Young-diagram inequalities for an SU(3) strip with four sites, one square and two pendant sites per cell

For each n ∈ ℤ, the sites aₙ, bₙ, cₙ and dₙ have three states (colours), P swaps two sites, and

H = Σₙ [2 [P(aₙ, bₙ) + P(aₙ, aₙ₊₁) + P(bₙ, bₙ₊₁)] + 3 [P(bₙ, cₙ) + P(bₙ, dₙ)]].

Bound the ground-state energy per cell, e, in exact rationals.

Bounds and percentage ranges are rounded outwards (lower ends down, upper ends up), but values after ≈ are rounded to the nearest. The gap and percentages come from the printed bounds.

Averaged over n, let x = ⟨P(aₙ, bₙ)⟩, y = ⟨P(aₙ, aₙ₊₁)⟩, z = ⟨P(bₙ, cₙ) + P(bₙ, dₙ)⟩/2 and u = ⟨P(bₙ, bₙ₊₁)⟩, so that e = 2x + 2y + 6z + 2u. A block here is two groups of sites, with one coupling inside each and one between them. The sum P(A) of all swaps in a group equals Σ(column − row) over the boxes of its Young diagram, which has at most three rows and is written by row lengths. The swaps across are P(A; B) = P(A ∪ B) − P(A) − P(B), and α⊗β → γ gives the diagrams of A, B and A ∪ B. A block's lowest level, averaged over its images under the lattice's symmetries, is a linear inequality on the means, and a linear program combines these.

Single bonds give x ≥ −1, y ≥ −1, z ≥ −1 and u ≥ −1, so e ≥ −2 − 2 − 6 − 2 = −12. Such blocks of three gain nothing in x, y, z and u alone.

Blocks of four sites:
- P(a₁, b₂, a₃; a₂) is least for [21]⊗[1] → [211], at −2 − 0 = −2, so x + 2y ≥ −2 (the last optimum had −3).
- P(a₁, c₁, d₁; b₁) is least for [21]⊗[1] → [211], at −2 − 0 = −2, so x + 2z ≥ −2 (was −3).
- P(c₁, d₁, b₂; b₁) is least for [21]⊗[1] → [211], at −2 − 0 = −2, so 2z + u ≥ −2 (was −3).
Then e = (x + 2y) + (x + 2z) + 2(2z + u) ≥ −2 − 2 − 4 = −8. An optimal point is x = −2/5, y = −4/5, z = −4/5, u = −2/5. Such blocks of five or six gain nothing in x, y, z and u alone.

All two-group blocks of up to six among nine consecutive sites (ordered a₁, b₁, c₁, d₁, a₂, …), with 18 unknowns, stay at −8.

From above, take products of antisymmetrized blocks. A swap is −1 inside one, and between blocks its mean is the chance of equal colours. Periods of 1, 2 and 3 cells were searched.
- Single sites, repeated every two cells: give colour 1 to a₁, c₁, d₁, b₂ and colour 2 to b₁, a₂, c₂, d₂. Then x = 0, y = 0, z = 0 and u = 0, so e ≤ 0.
- Pairs, repeated every three cells: antisymmetrize b₁c₁ in colours {1, 2}, a₂a₃ in colours {1, 2}, b₂c₂ in colours {1, 3} and b₃c₃ in colours {2, 3}; give colour 1 to d₃, colour 2 to d₂ and colour 3 to a₁, d₁. Then x = (0 + 2×1/4)/3 = 1/6, y = (2×0 − 1)/3 = −1/3, z = (−3×1 + 3×0)/6 = −1/2 and u = 1/4, so e ≤ −17/6 ≈ −2.8333.
- Up to three sites, repeated every three cells: antisymmetrize a₁a₂a₃ in a singlet, b₁c₁d₁ in a singlet, b₂c₂d₂ in a singlet and b₃c₃d₃ in a singlet. Then x = 1/3, y = (−2×1 + 1/3)/3 = −5/9, z = −1 and u = 1/3, so e ≤ −52/9 ≈ −5.7778.

Numerically, weighted clusters of 9 sites certify e ≥ −7.197 (0.5 s for the best cluster tried), and a matrix-product state of bond dimension 32 certifies e ≤ −6.526 (6 s). The gap between the rational bounds −8 and −52/9 is 2.22, about 21% of the best upper bound's depth below the infinite-temperature energy of 4. By the numerical bounds, the rational lower bound's own error is 36 to 67% of that gap.

The matrix-product state has x = 0.027, y = −0.636, z = −0.932 and u = 0.142 (uncertified). Its excess over −8, which includes its own error, is the sum of each inequality's slack times its multiplier:

inequality | slack | multiplier | product
x + 2y ≥ −2 | 0.755 | 1 | 0.755
x + 2z ≥ −2 | 0.163 | 1 | 0.163
2z + u ≥ −2 | 0.278 | 2 | 0.556

These products, from the rounded means, add up to 1.474.

With coupling J on the x, y and u bonds, e = Jx + Jy + 6z + Ju. Other blocks then matter too:
- P(b₁, c₂, d₂, b₃; b₂) is least for [22]⊗[1] → [221], at −2 − 0 = −2, tied with [31]⊗[1] → [311], so z + u ≥ −1.
- P(a₁, c₁, d₁, b₂; b₁) is least for [22]⊗[1] → [221], at −2 − 0 = −2, tied with [31]⊗[1] → [311], so x + 2z + u ≥ −2.
- P(b₁, a₂, c₂, d₂, b₃; b₂) is least for [32]⊗[1] → [321], at 0 − 2 = −2, tied with [41]⊗[1] → [411], so x + 2z + 2u ≥ −2.
- P(a₁, b₂; b₁, a₂) is least for [11]⊗[2] → [211], at −2 + 1 − 1 = −2, tied with [2]⊗[11] → [211] and [2]⊗[2] → [22], so 2x + y + u ≥ −2.

J | optimal x, y, z, u | e ≥
0 to 6 | 0, −1, −1, 0 | −6 − J
6 to 12 | 0, −1, 0, −1 | −2J